Delsarte–Yudin bounds for 20 axes on ℝP² with the double-Gaussian potential exp(−2.5r²) − 0.25 exp(−0.625r²)

N = 20 undirected axes in ℝ³ act as classical particles. Two at an angle θ have the distance r = sin θ. The energy E sums exp(−2.5r²) − 0.25 exp(−0.625r²) over all 190 pairs, and E₀ is its minimum. Particles may coincide.

Bounds, including those on the energy's second difference in N, are rounded outwards (lower ones down, upper ones up). Gaps and the slack on the trial come from the printed bounds.

Write exp(−2.5r²) − 0.25 exp(−0.625r²) as f(t), with t = cos²θ. The zonal polynomials of ℝP² are P₁ = (3t − 1)/2, P₂ = (35t² − 30t + 3)/8, P₃ = (231t³ − 315t² + 105t − 5)/16, P₄ = (6435t⁴ − 12012t³ + 6930t² − 1260t + 35)/128, P₅ = (46189t⁵ − 109395t⁴ + 90090t³ − 30030t² + 3465t − 63)/256, … By the addition theorem, each structure factor S_k = 1 + (1/10) Σ_pairs P_k(t) is a sum of squares. For h = Σ c_k P_k,
E = 200 c₀ − 10 h(1) + Σ_pairs (f − h) + 10 Σ_(k≥1) c_k S_k,
so E₀ ≥ 200 c₀ − 10 h(1) if h ≤ f and c₁, c₂, … ≥ 0. Numerically f = 0.0885 + 0.401 P₁ + 0.198 P₂ + 0.0516 P₃ + 0.00933 P₄ + 0.00130 P₅ + 0.000148 P₆ + (1.43×10⁻⁵) P₇ + (1.19×10⁻⁶) P₈ + … No coefficient with 1 ≤ k ≤ 20 is below −10⁻⁵.

Linear programs find h, and interval arithmetic proves h ≤ f. The dual optimum (uncertified) gives a particle w partners at each contact point t, and its first negative S_k shows the least degree worth trying next.
degree | t (w) with w ≥ 0.01 | f(t) | lower bound | next S_k ≤ −0.002 (k ≤ 30) | seconds
1 | 0.298 (19) | 0.012 | 2.23 | S₂ = −5.7 | 0.03
2 | 0 (8.3), 0.529 (10.7) | −0.052, 0.122 | 8.77 | S₃ = −3.9 | 0.03
3 | 0.096 (11.9), 0.639 (7.1) | −0.038, 0.206 | 10.082 | S₄ = −2.1 | 0.04
4 | 0 (4.7), 0.211 (8.6), 0.678 (5.7) | −0.052, −0.014, 0.243 | 10.2125 | S₇ = −1.7 | 0.04
7 | 0.013 (5.6), 0.228 (7.8), 0.681 (5.6) | −0.05, −0.009, 0.246 | 10.2145 | S₈ = −1.3 | 0.04
9 | 0.006 (4.7), 0.157 (5), 0.295 (3.9), 0.684 (5.4) | −0.051, −0.026, 0.011, 0.249 | 10.2163 | S₁₄ = −0.45 | 0.05
14 | 0 (2), 0.013 (2.8), 0.16 (5), 0.297 (3.8), 0.684 (5.4) | −0.052, −0.05, −0.025, 0.011, 0.249 | 10.2163 | S₁₈ = −0.28 | 0.09
19 | 0 (2.6), 0.018 (2.3), 0.162 (5), 0.228 (0.12), 0.298 (3.6), 0.684 (5.4) | −0.052, −0.049, −0.025, −0.009, 0.012, 0.249 | 10.2163 | S₂₃ = −0.25 | 0.1
30 | 0 (2.3), 0.015 (2.5), 0.155 (4), 0.197 (1.2), 0.299 (3.5), 0.684 (5.4) | −0.052, −0.05, −0.026, −0.017, 0.012, 0.249 | 10.2163 | – | 0.2

The best of 300 descents has, numerically, the point group D5d and 4 kinds of site (5 + 5 + 5 + 5), with t from 0.001 to 0.756. Its S_k start 1.8×10⁻⁵, 0.00020, 6.2×10⁻⁵, 0.097, 1.6, 2.5, 0.58, 0.62. Its verified energy gives 10.2163 ≤ E₀ ≤ 10.2316. Random positions average 16.813, so the correlation energy (the amount that the upper bound saves) is 6.581. Relative to the correlation energy, the gap is 122% at degree 1, 22% at 2, 2.3% at 3, 0.29% at 4, 0.26% at 7, 0.23% at 9, 0.23% at 14, 0.23% at 19 and 0.23% at 30.

A short certificate is exactly
h = 0.0878 + 0.3983 P₁ + 0.1941 P₂ + 0.0479 P₃ + 0.0066 P₄ + 0.0001 P₇,
with h ≤ f proved on 9 subintervals. It has h(1) = 0.7348 against f(1) = 0.75, so E₀ ≥ 10.2120. Its slack on the trial is 0.0196. From unrounded values, the S_k supply 38.2% of that, including S₄ (32.8%) and S₇ (3.0%). The table shares out the rest, assigning the trial's pairs to the nearest local minimum of f − h.
t | P₁, P₂, P₃, P₄, P₇ | f | h | pairs | share of slack
0 | −0.5, 0.375, −0.313, 0.273, −0.209 | −0.05173 | −0.05175 | 65 | 10.2%
0.225 | −0.163, −0.247, 0.332, −0.141, −0.141 | −0.00996 | −0.00997 | 70 | 17.6%
0.677 | 0.516, −0.159, −0.413, −0.135, −0.031 | 0.24167 | 0.24166 | 55 | 34.0%

The same h gives E₀ ≥ 0.0439N² − 0.3674N for every N.
N | lower | upper
18 | 7.6104 | 7.6219
19 | 8.8673 | 8.8806
20 | 10.2120 | 10.2316
21 | 11.6445 | 11.6585
22 | 13.1648 | 13.1787
With the best bounds for 20, this puts E₀(21) − 2E₀(20) + E₀(19) between 0.048 and 0.107.